Testing ten moments of five fermion modes

The c are fermion operators, and n = c†c. Does any state have these means?
  (a) ⟨n₁n₂⟩ = 0.16, ⟨n₁n₃⟩ = 0.5, ⟨n₁n₅⟩ = 0.46, ⟨n₄n₅⟩ = 0.24, ⟨n₁c†₂c₃⟩ = −0.2, ⟨n₁c†₂c₅⟩ = 0.16, ⟨n₁c†₃c₅⟩ = 0, ⟨n₅c†₁c₄⟩ = 0.12, ⟨c†₁c†₂c₅c₄⟩ = −0.08, ⟨c†₁c†₃c₅c₄⟩ = −0.2
  (b) ⟨n₁n₂⟩ = 0.16, ⟨n₁n₃⟩ = 0.48, ⟨n₁n₅⟩ = 0.52, ⟨n₄n₅⟩ = 0.34, ⟨n₁c†₂c₃⟩ = 0.16, ⟨n₁c†₂c₅⟩ = −0.06, ⟨n₁c†₃c₅⟩ = 0.14, ⟨n₅c†₁c₄⟩ = −0.32, ⟨c†₁c†₂c₅c₄⟩ = 0.16, ⟨c†₁c†₃c₅c₄⟩ = 0.2
  (c) ⟨n₁n₂⟩ = 0.12, ⟨n₁n₃⟩ = 0.1, ⟨n₁n₅⟩ = 0.02, ⟨n₄n₅⟩ = 0.42, ⟨n₁c†₂c₃⟩ = 0, ⟨n₁c†₂c₅⟩ = −0.02, ⟨n₁c†₃c₅⟩ = 0, ⟨n₅c†₁c₄⟩ = −0.08, ⟨c†₁c†₂c₅c₄⟩ = −0.12, ⟨c†₁c†₃c₅c₄⟩ = 0.1
  (d) ⟨n₁n₂⟩ = 0.2, ⟨n₁n₃⟩ = 0.28, ⟨n₁n₅⟩ = 0.28, ⟨n₄n₅⟩ = 0.58, ⟨n₁c†₂c₃⟩ = −0.08, ⟨n₁c†₂c₅⟩ = 0.2, ⟨n₁c†₃c₅⟩ = 0.1, ⟨n₅c†₁c₄⟩ = −0.2, ⟨c†₁c†₂c₅c₄⟩ = 0.2, ⟨c†₁c†₃c₅c₄⟩ = −0.2

(a) For A = x₁·c₂c₁ + x₂·c₃c₁ + x₃·c₅c₁ + x₄·c₅c₄ with real x, every state has ⟨A†A⟩ = xᵀMx ≥ 0 (the D condition). Here Mᵢⱼ is the real part of ⟨Oᵢ†Oⱼ⟩, for the operators O in A. The given means are real, so the adjoint of each operator has the same mean:
  M₁₁ = ⟨n₁n₂⟩; M₁₂ = ⟨n₁c†₂c₃⟩; M₁₃ = ⟨n₁c†₂c₅⟩; M₁₄ = ⟨c†₁c†₂c₅c₄⟩
  M₂₂ = ⟨n₁n₃⟩; M₂₃ = ⟨n₁c†₃c₅⟩; M₂₄ = ⟨c†₁c†₃c₅c₄⟩
  M₃₃ = ⟨n₁n₅⟩; M₃₄ = ⟨n₅c†₁c₄⟩
  M₄₄ = ⟨n₄n₅⟩
With the given numbers, M = [[0.16, −0.2, 0.16, −0.08], [−0.2, 0.5, 0, −0.2], [0.16, 0, 0.46, 0.12], [−0.08, −0.2, 0.12, 0.24]]. No principal 2 × 2 minor is negative. Completing squares,
  50xᵀMx = (−2x₁ + 5x₂ − 2x₄)² + 4(x₁ + 2x₃ − 2x₄)² + (1/7)(7x₃ + 22x₄)² − (540/7)x₄².

The squared forms are independent, so a negative coefficient makes xᵀMx negative for some x, and no state has these means. For example, A = c₂c₁ + c₃c₁ + c₅c₄ demands ⟨n₁n₂⟩ + ⟨n₁n₃⟩ + ⟨n₄n₅⟩ + 2⟨n₁c†₂c₃⟩ + 2⟨c†₁c†₂c₅c₄⟩ + 2⟨c†₁c†₃c₅c₄⟩ ≥ 0, but 0.16 + 0.5 + 0.24 + 2·(−0.2) + 2·(−0.08) + 2·(−0.2) = −0.06.

(b) With the given numbers, M = [[0.16, 0.16, −0.06, 0.16], [0.16, 0.48, 0.14, 0.2], [−0.06, 0.14, 0.52, −0.32], [0.16, 0.2, −0.32, 0.34]]. Completing squares,
  50xᵀMx = (1/8)(8x₁ + 8x₂ − 3x₃ + 8x₄)² + (1/4)(8x₂ + 5x₃ + x₄)² + (1/140)(−57x₃ + 35x₄)² − (1283/280)x₃².

No state has these means: A = c₂c₁ + 2c₃c₁ − 2c₅c₁ − 3c₅c₄ demands ⟨n₁n₂⟩ + 4⟨n₁n₃⟩ + 4⟨n₁n₅⟩ + 9⟨n₄n₅⟩ + 4⟨n₁c†₂c₃⟩ − 4⟨n₁c†₂c₅⟩ − 8⟨n₁c†₃c₅⟩ + 12⟨n₅c†₁c₄⟩ − 6⟨c†₁c†₂c₅c₄⟩ − 12⟨c†₁c†₃c₅c₄⟩ ≥ 0, but 0.16 + 4·0.48 + 4·0.52 + 9·0.34 + 4·0.16 − 4·(−0.06) − 8·0.14 + 12·(−0.32) − 6·0.16 − 12·0.2 = −0.22.

(c) With the given numbers, M = [[0.12, 0, −0.02, −0.12], [0, 0.1, 0, 0.1], [−0.02, 0, 0.02, −0.08], [−0.12, 0.1, −0.08, 0.42]]. Completing squares,
  50xᵀMx = 5(x₂ + x₄)² + (−x₁ + x₃ − 4x₄)² + 5(x₁ − 2x₄)² − 20x₄².

No state has these means: A = c₂c₁ + 2c₅c₁ + c₅c₄ demands ⟨n₁n₂⟩ + 4⟨n₁n₅⟩ + ⟨n₄n₅⟩ + 4⟨n₁c†₂c₅⟩ + 4⟨n₅c†₁c₄⟩ + 2⟨c†₁c†₂c₅c₄⟩ ≥ 0, but 0.12 + 4·0.02 + 0.42 + 4·(−0.02) + 4·(−0.08) + 2·(−0.12) = −0.02.

(d) With the given numbers, M = [[0.2, −0.08, 0.2, 0.2], [−0.08, 0.28, 0.1, −0.2], [0.2, 0.1, 0.28, −0.2], [0.2, −0.2, −0.2, 0.58]]. Completing squares,
  50xᵀMx = (2/5)(5x₁ − 2x₂ + 5x₃ + 5x₄)² + (1/4)(9x₂ + 4x₃ − 20x₄)² − (1/9)(−13x₂ + 27x₄)² + (1967/180)x₂².

No state has these means: A = c₂c₁ − c₅c₁ − c₅c₄ demands ⟨n₁n₂⟩ + ⟨n₁n₅⟩ + ⟨n₄n₅⟩ − 2⟨n₁c†₂c₅⟩ + 2⟨n₅c†₁c₄⟩ − 2⟨c†₁c†₂c₅c₄⟩ ≥ 0, but 0.2 + 0.28 + 0.58 − 2·0.2 + 2·(−0.2) − 2·0.2 = −0.14.